Spin-3/2 Ising model on the stretched triangular lattice, with J₁, J₂, J₃ and D

The infinite stretched triangular lattice consists of the integer points (x, y) with x + y even, with metric R² = x² + 5y². Each site has a doubled spin S = ±1 or ±3, and H = Σ J SᵢSⱼ + Σ D Sᵢ², counting each pair once, with couplings labelled by symmetry class.

class | R² | example | pairs per site
1 | 4 | (0,0) to (2,0) | 1
2 | 6 | (0,0) to (1,1) | 2
3 | 14 | (0,0) to (3,1) | 2

Bound the ground-state energy per site, E₀, for (J₁, J₂, J₃, D) = (3, −2, 1, 1), (6, 1, 2, 5), (3, −1, 1, 2) and (12, −7, 1, 12).

With spatial averages Q = ⟨S²⟩ and C = ⟨SᵢSⱼ⟩, the energy per site is E = J₁C₁ + 2J₂C₂ + 2J₃C₃ + DQ. An inequality that holds in every state of a small cluster can be averaged over all the cluster's symmetry images. That makes it a linear constraint on these moments in any configuration, periodic or not. Below, a, b, c, … are the values on a cluster's sites, in order, and brackets give the classes of their pairs. Each step adds a constraint that the last optimum violates, and minimizes E again. The steps were picked from a wider search, with the final certificate known.

For (3, −2, 1, 1), E = Q + 3C₁ − 4C₂ + 2C₃. Term by term, E ≥ −80 at the moments (Q, C₁, C₂, C₃) = (1, −9, 9, −9).
On the pair a (0,0), b (3,1) [in class 3], ⟨(a+b)²⟩ = 2Q + 2C₃, so L₁ = Q + C₃ ≥ 0. It was −8 at the last optimum; now linear programming gives E ≥ −72 at (9, −9, 9, −9).
On the triangle a (0,0), b (2,0), c (1,1) [ab in class 1; ac, bc in 2], ⟨(a+b−c)²⟩ = 3Q + 2C₁ − 4C₂ ≥ 1, as the sum is odd, so L₂ = −1 + 3Q + 2C₁ − 4C₂ ≥ 0. It was −28; now E ≥ −44 at (9, −9, 2, −9).
On (−2,0), (0,0), (1,1) [ab in 1; bc in 2; ac in 3], (3a+b+3c)² ≥ 1 gives L₃ = −1 + 19Q + 6C₁ + 6C₂ + 18C₃ ≥ 0. It was −34; now E ≥ −362/9 at (9, −9, 2, −64/9).
On the sites of L₂, ab − ac − bc ≥ −9 in all 4³ states, so L₄ = 9 + C₁ − 2C₂ ≥ 0. It was −4; now E ≥ −278/9 at (9, −9, 0, −58/9).
On the sites of L₃, 3a² + 3c² + 2ab + 6ac + 2bc ≥ 0 in all 4³ states, so L₅ = 3Q + C₁ + C₂ + 3C₃ ≥ 0. It was −4/3; now E ≥ −30 at (9, −9, 0, −6).
The certificate is E + 30 = (7/3)L₄ + (2/3)L₅ + (9 − Q), in which no term is negative. From above, a search of periodic cells suggests S = −3 where x ≡ 0, 1, 2 mod 6; otherwise S = +3 (6-site cell). Per cell SᵢSⱼ sums to −18 over 6, 36 over 12 and −108 over 12 pairs, and the moments are (9, −3, 3, −9), so E₀ = −30.
Relative to the ordering energy (a uniformly random configuration’s energy minus this one’s), 5 + 30 = 35, the gap went 143%, 120%, 40%, 29%, 2.5%, 0, and dropping one constraint reopens it to 27% (L₄) or 2.5% (L₅). The simpler choice of S = +1 where x ≡ 0 mod 5; S = −3 for 1, 2; otherwise S = +3 (5-site cell) has moments (37/5, −27/5, 9/5, −27/5), so the certificate's nonzero terms are L₅ = 12/5 and 9 − Q = 8/5, and it lies (2/3)·(12/5) + 8/5 = 16/5 above the lower bound.

For (6, 1, 2, 5), E = 5Q + 6C₁ + 2C₂ + 4C₃. With L₁ to L₅, E ≥ −47 at (1, −9, −9, 5).
On (0,0), (2,0) [in class 1], ⟨(a+b)²⟩ = 2Q + 2C₁, so L₆ = Q + C₁ ≥ 0. It was −8; now E ≥ −39 at (9, −9, −9, −3).
On the sites of L₃, 3a² + 3b² + 6ab + 2ac + 2bc ≥ 0 in all 4³ states, so L₇ = 3Q + 3C₁ + C₂ + C₃ ≥ 0. It was −12; now E ≥ −23 at (9, −7, 1, −7).
On a (−2,0), b (0,0), c (2,0), d (4,0), e (1,1), add these lines, whose means follow the arrows:
  a² + b² + c² + d² + e² → 5Q
  2(ab + bc + cd) → 6C₁
  2(ae + de) → 4C₃
Over 4⁵ states the least sum is −17, so L₈ = 17 + 5Q + 6C₁ + 4C₃ ≥ 0. It was −8; now E ≥ −107/5 at (9, −31/5, −11/5, −31/5).
On a (−2,0), b (0,0), c (2,0), d (−1,1), e (1,1), add:
  a² + b² + c² + d² + e² → 5Q
  2(ab + bc + de) → 6C₁
  2(bd + be) + ad + ce → 6C₂
  3(ae + cd) → 6C₃
Over 4⁵ states the least sum is −17, so L₉ = 17 + 5Q + 6C₁ + 6C₂ + 6C₃ ≥ 0. It was −128/5; now E ≥ −73/5 at (37/5, −33/5, 6/5, −18/5).
On the sites of L₈, add:
  9(b² + c²) + 3(a² + d²) → 24Q
  18bc + 12(ab + cd) → 42C₁
  −6(be + ce) → −12C₂
  8(ae + de) → 16C₃
Over 4⁵ states the least sum is −162, so L₁₀ = 81 + 12Q + 21C₁ − 6C₂ + 8C₃ ≥ 0. It was −24/5; now E ≥ −101/7 at (47/7, −41/7, 9/7, −27/7).
The certificate is E + 101/7 = (11/28)L₇ + (3/8)L₈ + (17/56)L₉ + (1/28)L₁₀. Take S = −1 where x ≡ 0, 2 mod 14; S = +1 for 7, 9; S = −3 for 1, 5, 6, 10, 11; otherwise S = +3 (14-site cell). Per cell SᵢSⱼ sums to −82 over 14, 36 over 28 and −108 over 28 pairs, which matches the optimum, so E₀ = −101/7.
Relative to the ordering energy, 25 + 101/7 = 276/7, the gap went 83%, 62%, 22%, 18%, 0.43%, 0, and dropping one constraint reopens it to 1.8% (L₇), 1.3% (L₈), 18% (L₉) or 0.43% (L₁₀). As C₂ = 9/7 + (11/56)L₇ − (5/16)L₈ + (17/112)L₉ + (1/56)L₁₀, any configuration within ε of E₀ has 9/7 − (5/6)ε ≤ C₂ ≤ 9/7 + (1/2)ε.

For (3, −1, 1, 2), E = 2Q + 3C₁ − 2C₂ + 2C₃. With L₁ to L₁₀, E ≥ −83/5 at (37/5, −23/5, 11/5, −33/5).
On the sites of L₈, add:
  9e² + 3(a² + d²) → 15Q
  8(ab + cd) + 2bc → 18C₁
  6(be + ce) → 12C₂
  12(ae + de) → 24C₃
Over 4⁵ states the least sum is −99, so L₁₁ = 33 + 5Q + 6C₁ + 4C₂ + 8C₃ ≥ 0. It was −8/5; now E ≥ −33/2 at (7, −9/2, 9/4, −25/4).
The certificate is E + 33/2 = (5/4)L₄ + (1/4)L₅ + (3/16)L₈ + (1/16)L₁₁. Take S = −1 where x ≡ 0, 3 mod 16; S = +1 for 8, 11; S = −3 for 4, 5, 9, 10, 14, 15; otherwise S = +3 (16-site cell). Per cell SᵢSⱼ sums to −72 over 16, 72 over 32 and −200 over 32 pairs, which matches the optimum, so E₀ = −33/2.
Relative to the ordering energy, 10 + 33/2 = 53/2, the gap went 0.38%, 0, and dropping one constraint reopens it to 17% (L₄), 0.89% (L₅), 1.0% (L₈) or 0.38% (L₁₁). For general couplings the multipliers are (13J₃ − J₁ − 13J₂ − 4D)/12 on L₄, (5J₃ + 4D − 5J₁ − 5J₂)/12 on L₅, (3J₁ + 3J₂ − 11J₃ + 4D)/16 on L₈ and (J₁ + J₂ + 7J₃ − 4D)/16 on L₁₁. Varying J₃ alone, the proof holds for 6/7 ≤ J₃ ≤ 14/11. Above 14/11 the structure is beaten by S = −3 where x ≡ 0, 1, 2 mod 6; otherwise S = +3 (6-site cell), with moments (9, −3, 3, −9).

For (12, −7, 1, 12), E = 12Q + 12C₁ − 14C₂ + 2C₃. With L₁ to L₁₁, E ≥ −112/5 at (19/3, −29/5, 8/5, −16/5).
On the sites of L₂, (2a+2b−c)² ≥ 1 gives L₁₂ = −1 + 9Q + 8C₁ − 8C₂ ≥ 0. It was −16/5; now E ≥ −64/3 at (19/3, −5, 2, −14/3).
On a cluster of 4 sites, optimized weights (not listed), checked on all 4⁴ states, give L₁₃ = 3 + 2Q + 2C₁ − 3C₂ ≥ 0. It was −1/3; now E ≥ −20 at (29/5, −23/5, 9/5, −23/5).
The certificate is E + 20 = (1/2)L₂ + (1/2)L₈ + 4L₁₃. Take S = +3 where x ≡ 0 mod 5; S = −3 for 2, 3; otherwise S = +1 (5-site cell). Per cell SᵢSⱼ sums to −23 over 5, 18 over 10 and −46 over 10 pairs, which matches the optimum, so E₀ = −20.
Relative to the ordering energy, 60 + 20 = 80, the gap went 3.0%, 1.7%, 0, and dropping one constraint reopens it to 0.16% (L₂), 0.80% (L₈) or 1.7% (L₁₃). For general couplings the multipliers are (13J₃ + 8D − 11J₁ − 4J₂)/10 on L₂, J₃/2 on L₈, (J₁ + 4J₂ − 8J₃ + 2D)/10 on L₁₂ and (6J₁ − 6J₂ + 2J₃ − 8D)/5 on L₁₃. Varying J₂ alone, the proof holds for −7 ≤ J₂ ≤ −23/4.

The searches whose results were kept took 0.4 s.